Free energy of the general five-state clock model on the kagome lattice

The infinite kagome lattice has sites A, B and C in each cell (x,y). The bonds are A–B, A–B(−1,0), A–C, A–C(0,−1), B–C, B–C(1,−1) and their translates, where a bare letter means cell 0. Each site has an arrow at 0 to 4 times 72°. δᵢⱼ is 1 for parallel arrows, aᵢⱼ is 1 for arrows 72° apart, and both are otherwise 0. The Boltzmann weight has a factor (3/5)^δᵢⱼ · (3/2)^aᵢⱼ for each bond. Z sums these weights on a box of N sites with free boundaries. Bound p = lim (ln Z)/N, which is −βf per site.

Bounds are rounded outwards (lower ones down, upper ones up). Gaps and percentages come from the printed numbers.

The best product state found is uniform. By Gibbs–Bogoliubov, p is at least any state's entropy plus its mean log weight, here ln 5 + (2/5) ln(3/5) + (4/5) ln(3/2), so p ≥ 1.7294.

Order the sites by y, then x, then letter, and write the weight as a product of one factor W per site, which depends on that site and on a few earlier ones, its shield. Summing over the last site turns its W into a number R(shield), and so on backwards, so each site multiplies Z by between min R and max R. Moving a positive factor from some sites in one W to their translates in another leaves p unchanged, and can make R more even. Each site is numbered 0, and its shield 1, 2, … is the first k of its list.
A: B(−1,0), C(0,−1), C(1,−1), C(−1,0), C(2,−1), C(−2,0)
B: A, C(1,−1), C(2,−1), C(−1,0), C(3,−1), C(−2,0)
C: B, A, C(−1,0), C(2,−1), C(−2,0), C(1,−1)
Shield states are listed up to rotations and reflections of all the spins together.

With nothing moved, only the sites that interact with site 0 matter.
A: W = (3/5)^(δ₀₁ + δ₀₂) · (3/2)^(a₀₁ + a₀₂), so R(00) = 9/25 + 2×9/4 + 2 = 343/50, R(01) = 2×9/10 + 2×3/2 + 1 = 29/5, R(02) = 2×3/5 + 9/4 + 2×3/2 = 129/20.
B: W = (3/5)^(δ₀₁ + δ₀₂) · (3/2)^(a₀₁ + a₀₂), so R(00) = 9/25 + 2×9/4 + 2 = 343/50, R(01) = 2×9/10 + 2×3/2 + 1 = 29/5, R(02) = 2×3/5 + 9/4 + 2×3/2 = 129/20.
C: W = (3/5)^(δ₀₁ + δ₀₂) · (3/2)^(a₀₁ + a₀₂), so R(00) = 9/25 + 2×9/4 + 2 = 343/50, R(01) = 2×9/10 + 2×3/2 + 1 = 29/5, R(02) = 2×3/5 + 9/4 + 2×3/2 = 129/20.
Hence 29/5 × 29/5 × 29/5 ≤ e^(3p) ≤ 343/50 × 343/50 × 343/50, and 1.757 ≤ p ≤ 1.926.

At k = 2, move factors from 1,2 of A to 0,2 of B and 1,2 of C to 0,1 of B.
A: W = (3/5)^(δ₀₁ + δ₀₂) · (3/2)^(a₀₁ + a₀₂) · (15/16)^δ₁₂ · (10/9)^a₁₂, so R(00) = 27/80 + 2×135/64 + 2×15/16 = 1029/160, R(01) = 2 + 2×5/3 + 10/9 = 58/9, R(02) = 2×3/5 + 9/4 + 2×3/2 = 129/20.
B: W = (3/5)^(δ₀₁ + δ₀₂) · (3/2)^(a₀₁ + a₀₂) · (16/15)^(δ₀₁ + δ₀₂) · (9/10)^(a₀₁ + a₀₂), so R(00) = 0.4096 + 2×1.8225 + 2 ≈ 6.055, R(01) = 2×0.864 + 2×1.350 + 1 = 5.428, R(02) = 2×0.640 + 1.823 + 2×1.350 = 5.803.
C: W = (3/5)^(δ₀₁ + δ₀₂) · (3/2)^(a₀₁ + a₀₂) · (15/16)^δ₁₂ · (10/9)^a₁₂, so R(00) = 27/80 + 2×135/64 + 2×15/16 = 1029/160, R(01) = 2 + 2×5/3 + 10/9 = 58/9, R(02) = 2×3/5 + 9/4 + 2×3/2 = 129/20.
Hence, rounding outwards, 1029/160 × 5.428 × 1029/160 ≤ e^(3p) ≤ 129/20 × 6.055 × 129/20, and 1.804 ≤ p ≤ 1.844.

At k = 3, move factors from 1,2 of A to 0,2 of B; 1,2 of B to 0,3 of A; 1,2 of C to 0,1 of B and 1,3 of A to 0,3 of B.
A: W = (3/5)^(δ₀₁ + δ₀₂) · (3/2)^(a₀₁ + a₀₂) · (53/56)^δ₁₂ · (47/45)^δ₀₃ · (39/35)^a₁₂ · (62/63)^a₁₃ · (15/16)^a₀₃, so R(000) = 6.241, R(001) = 6.403, R(002) = 6.342, R(010) = 6.340, R(011) = 0.925 + 1.031 + 1.542 + 1.097 + 1.645 = 6.240, R(012) = 1.003 + 0.940 + 1.746 + 1.045 + 1.671 = 6.405, R(013) = 6.303, R(014) = 6.303, R(020) = R(022) = 6.242, R(021) = 6.372, R(023) = 6.385, R(024) = 6.284.
B: W = (3/5)^(δ₀₁ + δ₀₂) · (3/2)^(a₀₁ + a₀₂) · (56/53)^δ₀₂ · (45/47)^δ₁₂ · (50/47)^δ₀₁ · (35/39)^a₀₂ · (63/62)^a₀₃ · (16/15)^a₁₂ · (62/69)^a₀₁, so R(000) = 0.3874 + 2×1.7652 + 2×0.9574 ≈ 5.833, R(001) = 0.394 + 2×1.737 + 0.973 + 0.957 = 5.798, R(002) = 5.820, R(010) = 5.806, R(011) = 5.806, R(012) = 5.800, R(013) = 5.815, R(014) = 5.800, R(020) = 5.832, R(021) = 5.801, R(022) = 5.832, R(023) = 5.813, R(024) = 5.813.
C: W = (3/5)^(δ₀₁ + δ₀₂) · (3/2)^(a₀₁ + a₀₂) · (47/50)^δ₁₂ · (69/62)^a₁₂, so R(000) = R(001) = R(002) = 0.338 + 2×2.115 + 2×0.940 = 6.448, R(020) = R(021) = R(022) = R(023) = R(024) = 2×0.600 + 2.250 + 2×1.500 = 6.450, and otherwise R = 6.455.
Hence, rounding outwards, 6.239 × 5.798 × 6.448 ≤ e^(3p) ≤ 6.405 × 5.833 × 6.455, and 1.817 ≤ p ≤ 1.829.

Next, arbitrary moved factors are optimized for each side separately, the lower one by a local search. The upper bound is then the Markov entropy decomposition, which replaces the entropy per site by that of a site given its shield. Gaps are relative to Δ = p − 1.7295, the gain over uniformly random states, which is 0.0931 at the midpoint of the best bounds.
k | shield states | p ≥ | p ≤ | gap/Δ | time
2 | 9 | 1.806 | 1.843 | 40% | 0.07 s
3 | 39 | 1.8211 | 1.8239 | 3.0% | 0.07 s
4 | 189 | 1.8218 | 1.8234 | 1.7% | 0.1 s
5 | 939 | 1.82237 | 1.82271 | 0.37% | 0.3 s
6 | 4,689 | 1.822526 | 1.822584 | 0.062% | 19 s

Adding C(1,−1) for A, C(2,−1) for B and C(−1,0) for C at k = 3 divides the gap by 13, while adding C(−1,0) for A, C(−1,0) for B and C(2,−1) for C at k = 4 removes 43% of it. The Bethe approximation, 1.8361, lies 15% of Δ above the best upper bound. At k = 4, the upper bound is 1.926 with nothing moved, no better with one-site factors, 1.8236 with pairs and 1.8234 with triples, as with all factors.

The local distribution that attains the k = 6 upper bound has, uncertified, ⟨δᵢⱼ⟩ = 0.120 and ⟨aᵢⱼ⟩ = 0.506, against 0.200 and 0.400 in the product state. With the weight (3/2)^(aᵢⱼ) changed to w^(aᵢⱼ), the bounds on p are these.
w | product state ≥ | k = 4 ≥ | k = 4 ≤
8/7 | 1.511 | 1.55984 | 1.56012
5/4 | 1.583 | 1.64340 | 1.64393
4/3 | 1.635 | 1.70531 | 1.70611
3/2 | 1.729 | 1.8218 | 1.8234
5/3 | 1.813 | 1.9296 | 1.9320
2 | 1.959 | 2.1234 | 2.1277
3 | 2.283 | 2.5814 | 2.5912